Proving Temple's hypothesis for ¹Σ⁺, ³Σ⁺ and ³Π in FC¹³⁺ at R = 1 bohr

Two electrons move in the continuum around fixed nuclei: F and C are a distance R apart, where R = 1. In atomic units Ĥ = h₁ + h₂ + 1/r₁₂, with h = −∇²/2 − 9/r_F − 6/r_C. Energies omit the nuclear repulsion, 54/1 = 54. The point group is C∞v, of whose rotations about the z axis only multiples of 45° are used to sort the states. In each of the sectors ¹Σ⁺ (totally symmetric), ³Σ⁺ and ³Π (transforming like x), the levels are E₀ ≤ E₁ ≤ …, with each multiplet counted once. How much repulsion must a bound on E₁ keep for Temple's inequality to bound E₀?

Bounds are rounded outwards (lower ones and ρ down, upper ones up). Gaps and widths come from the printed numbers, and the gaps are rounded up.

For a normalized ψ of K symmetrized correlated Gaussians, λ = ⟨Ĥ⟩ is an upper bound and r = (Ĥ − λ)ψ is the residual. If λ < ρ ≤ E₁, then (Ĥ − E₀)(Ĥ − ρ) ≥ 0, which gives Temple's E₀ ≥ λ − ‖r‖²/(ρ − λ). Even with half its kinetic energy, h is certified to stay above −98. So with T the electrons' kinetic energy and any s > 0, Ĥ + c ≥ (T + s)/2 for c = 196 + s/2. Dividing the product by Ĥ + c discounts the residual's short wavelengths, and gives the weighted bound E₀ ≥ λ − μ(ρ + c)/(ρ − λ) for a certified μ ≥ 2⟨r|(T + s)⁻¹|r⟩. Both norms are rounded up far enough to cover the rounding of λ.

The states of h below −5.05 are counted by the eigenvalues above 1 of its Birman–Schwinger kernel. Expanding that in 1300 Sturmians, with a bound on the rest, shows that eigenvalue number 32 is at most 0.982, so there are only 31: 11×σ + 6×π + 3×δ + φ. Gaussian orbitals |i⟩ approximate those, and 4×σ + 2×π more, marked °, allow for correlation. Bounds on their residuals prove h ≥ Σ eᵢ|i⟩⟨i| − 5.05(1 − P), where P projects on all 39. These are the main ones used below, with their radius about the centre of charge, their mean inverse distance from each kind of centre (which shows where they sit) and their e:

orbital | √⟨r²⟩ | ⟨1/r_F⟩ | ⟨1/r_C⟩ | e
1σ | 0.440 | 9.00 | 1.00 | −46.570
2σ | 0.635 | 1.06 | 5.88 | −27.191
3σ | 0.522 | 2.29 | 1.87 | −17.456
1π | 0.659 | 2.21 | 1.08 | −16.034
4σ | 0.88 | 2.35 | 0.77 | −14.639
2π | 0.86 | 1.25 | 1.65 | −12.038
5σ | 1.1 | 0.86 | 1.63 | −10.877
6σ | 0.91 | 1.46 | 1.58 | −9.033
7σ | 1.3 | 1.07 | 1.12 | −8.599
3π | 1.3 | 1.09 | 0.74 | −8.424
4π | 1.1 | 1.06 | 1.12 | −7.751
5π | 1.6 | 0.77 | 0.87 | −6.704
10σ | 1.8 | 0.82 | 0.87 | −5.462
7π° | 0.95 | 1.95 | 2.61 | −2.869
8π° | 0.90 | 3.25 | 1.67 | −2.001
14σ° | 0.83 | 5.96 | 3.22 | 0.454

Without repulsion a configuration has its bare energy, the sum of its e. A state with an electron outside P is only known to lie above −46.570 − 5.05 = −51.620, a ceiling on every bound from these orbitals. Bazley's projection restores part of the repulsion: by Cauchy–Schwarz, 1/r₁₂ is at least the operator that is (Q r₁₂ Q)⁻¹ on a set Q of configurations and 0 elsewhere, so that replacement lowers every level. A bound is set either by an eigenvalue of the matrix inside Q or by something left outside. Q starts from the lowest two configurations. Each later step adds the lowest one outside if that holds the bound down, and otherwise the one that gains most at that step. The first few give a certificate: with their bare energies D on a diagonal and a rounded matrix M ≥ Q r₁₂ Q, completing squares in D + M⁻¹ − x leaves as many negative ones as there are eigenvalues below x. That is done with the exact M⁻¹ and shown rounded, without terms under 0.0005, and rounding M and x can leave it a little below the table's row for the same configurations. The conclusions use each table's last row, and not these short certificates. Each table also shows how far below λ the two bounds on E₀ fall with that ρ, rounded up.

¹Σ⁺ has 15·16/2 (σ⊗σ) + 8·9/2 (π⊗π) + 3·4/2 (δ⊗δ) + 1·2/2 (φ⊗φ) = 163 configurations. With K = 128 (11 s), λ = −87.5640272, ‖r‖² = 29.8, s = 50, c = 221 and μ = 5.21×10⁻⁶.

added to Q | its bare energy | ρ set by | ρ | ρ − λ | Temple gap | weighted gap
nothing |  | 1σ 2σ | −73.761 | 13.8030272 | 2.16 | 0.0000556
(1σ)² | −46.570 − 46.570 = −93.140 | 1σ 2σ | −73.761 | 13.8030272 | 2.16 | 0.0000556
1σ 2σ | −46.570 − 27.191 = −73.761 | Q's matrix | −72.760 | 14.8040272 | 2.02 | 0.0000522
1σ 3σ | −46.570 − 17.456 = −64.026 | Q's matrix | −72.740 | 14.8240272 | 2.02 | 0.0000522
1σ 5σ | −46.570 − 10.877 = −57.447 | Q's matrix | −72.734 | 14.8300272 | 2.01 | 0.0000521
2σ 3σ | −27.191 − 17.456 = −44.647 | Q's matrix | −72.730 | 14.8340272 | 2.01 | 0.0000521
2σ 4σ | −27.191 − 14.639 = −41.830 | Q's matrix | −72.728 | 14.8360272 | 2.01 | 0.0000521
all 163 |  | Q's matrix | −72.710 | 14.8540272 | 2.01 | 0.0000521

Dropping the repulsion already gives ρ > λ. For the first three, with x = −72.741:

rows of M | rows of M⁻¹, to four decimals | diagonal of D + M⁻¹ − x
0.244  −0.013  −0.047 | 4.1679  0.0927  0.3353 | −16.2311
−0.013  1.000  −0.115 | 0.0927  1.0240  0.1982 | 0.0040
−0.047  −0.115  0.616 | 0.3353  0.1982  1.6860 | 10.4010

The quadratic form is about −16.231(v₁ − 0.006v₂ − 0.021v₃)² + 10.408(v₃ + 0.019v₂)² + 0.0007v₂². Outside Q nothing is below 1σ 4σ at −61.209, so E₁ ≥ −72.741, against the table's −72.740.

³Σ⁺ has 15·14/2 (σ⊗σ) + 8·7/2 (π⊗π) + 3·2/2 (δ⊗δ) = 136 configurations. With K = 256 (33 s), λ = −72.6361771, ‖r‖² = 19.0, s = 50, c = 221 and μ = 6.45×10⁻⁶.

added to Q | its bare energy | ρ set by | ρ | ρ − λ | Temple gap | weighted gap
nothing |  | 1σ 3σ | −64.026 | 8.6101771 | 2.21 | 0.0001176
1σ 2σ | −46.570 − 27.191 = −73.761 | 1σ 3σ | −64.026 | 8.6101771 | 2.21 | 0.0001176
1σ 3σ | −46.570 − 17.456 = −64.026 | Q's matrix | −62.429 | 10.2071771 | 1.87 | 0.0001003
1σ 6σ | −46.570 − 9.033 = −55.603 | Q's matrix | −62.375 | 10.2611771 | 1.86 | 0.0000998
1σ 7σ | −46.570 − 8.599 = −55.169 | Q's matrix | −62.355 | 10.2811771 | 1.85 | 0.0000996
1σ 14σ° | −46.570 + 0.454 = −46.116 | Q's matrix | −62.338 | 10.2981771 | 1.85 | 0.0000994
1σ 10σ | −46.570 − 5.462 = −52.032 | Q's matrix | −62.311 | 10.3251771 | 1.85 | 0.0000992
all 136 |  | Q's matrix | −62.210 | 10.4261771 | 1.83 | 0.0000983

Dropping the repulsion already gives ρ > λ. For the first three, with x = −62.377:

rows of M | rows of M⁻¹, to four decimals | diagonal of D + M⁻¹ − x
1.001  −0.111  0.050 | 1.0192  0.1707  −0.0247 | −10.3648
−0.111  0.640  −0.157 | 0.1707  1.6551  0.2567 | 0.0061
0.050  −0.157  0.979 | −0.0247  0.2567  1.0639 | 7.8379

The quadratic form is about −10.365(v₁ − 0.016v₂ + 0.002v₃)² + 7.838(v₃ + 0.033v₂)² + 0.0005v₂². Outside Q nothing is below 1σ 4σ at −61.209, so E₁ ≥ −62.377, against the table's −62.375.

³Π has 15·8 (σ⊗π) + 8·3 (π⊗δ) + 3·1 (δ⊗φ) = 147 configurations. With K = 256 (50 s), λ = −60.63144, ‖r‖² = 38.0, s = 50, c = 221 and μ = 5.52×10⁻⁵. This ψ also reaches ³Φ, which Bazley's bound puts above −52.006.

added to Q | its bare energy | ρ set by | ρ | ρ − λ | Temple gap | weighted gap
nothing |  | 1σ 2π | −58.61 | 2.02144 | 18.8 | 0.00444
1σ 1π | −46.570 − 16.034 = −62.604 | 1σ 2π | −58.61 | 2.02144 | 18.8 | 0.00444
1σ 2π | −46.570 − 12.038 = −58.608 | Q's matrix | −57.57 | 3.06144 | 12.5 | 0.00295
1σ 4π | −46.570 − 7.751 = −54.321 | Q's matrix | −57.54 | 3.09144 | 12.3 | 0.00292
1σ 5π | −46.570 − 6.704 = −53.274 | Q's matrix | −57.52 | 3.11144 | 12.3 | 0.00291
1σ 8π° | −46.570 − 2.001 = −48.571 | Q's matrix | −57.49 | 3.14144 | 12.1 | 0.00288
1σ 7π° | −46.570 − 2.869 = −49.439 | Q's matrix | −57.48 | 3.15144 | 12.1 | 0.00287
all 147 |  | Q's matrix | −57.46 | 3.17144 | 12.0 | 0.00285

Dropping the repulsion already gives ρ > λ. For the first three, with x = −57.539:

rows of M | rows of M⁻¹, to four decimals | diagonal of D + M⁻¹ − x
0.610  −0.152  −0.027 | 1.7105  0.2710  0.0827 | −3.3545
−0.152  1.018  −0.192 | 0.2710  1.0561  0.1768 | −0.0129
−0.027  −0.192  1.188 | 0.0827  0.1768  0.8722 | 4.0902

The quadratic form is about 4.090(v₃ + 0.020v₁ + 0.043v₂)² − 3.356(v₁ − 0.080v₂)² + 0.0008v₂². Outside Q nothing is below 1σ 3π at −54.994, so E₁ ≥ −57.539.

Below, E₀ is enclosed by λ and the smallest gap. Separate Ritz calculations bound E₁ from above. The width of E₀'s enclosure is given relative to the ionization energy (the ion's ground energy, from a separate trial function, less this level's upper bound: −46.513 + 87.564 = 41.051 for ¹Σ⁺, −46.513 + 72.636 = 26.123 for ³Σ⁺, −46.513 + 60.631 = 14.118 for ³Π).

sector | leading configurations of E₀ → E₁ (uncertified) | E₀ | width | E₁ | E₁ − E₀
¹Σ⁺ | (1σ)² (over 99%) → 1σ 2σ (over 99%) | [−87.5640793, −87.5640272] | 0.00013% | [−72.71, −72.625] | [14.854, 14.940]
³Σ⁺ | 1σ 2σ (over 99%) → 1σ 3σ (99%) | [−72.6362754, −72.6361771] | 0.00038% | [−62.21, −62.102] | [10.426, 10.535]
³Π | 1σ 1π (98%) → 1σ 2π (98%) | [−60.63429, −60.63144] | 0.020% | [−57.46, −57.344] | [3.171, 3.291]

The second Ritz value of ψ's Gaussians, −72.292 in ¹Σ⁺ and −62.076 in ³Σ⁺, is above E₁ and would be a false ρ. The lowest triplet is ³Σ⁺, as the same methods give ³Π ≥ −60.63429, ³Δ ≥ −54.935, ³Φ ≥ −52.006 and at least −51.620 in every other sector.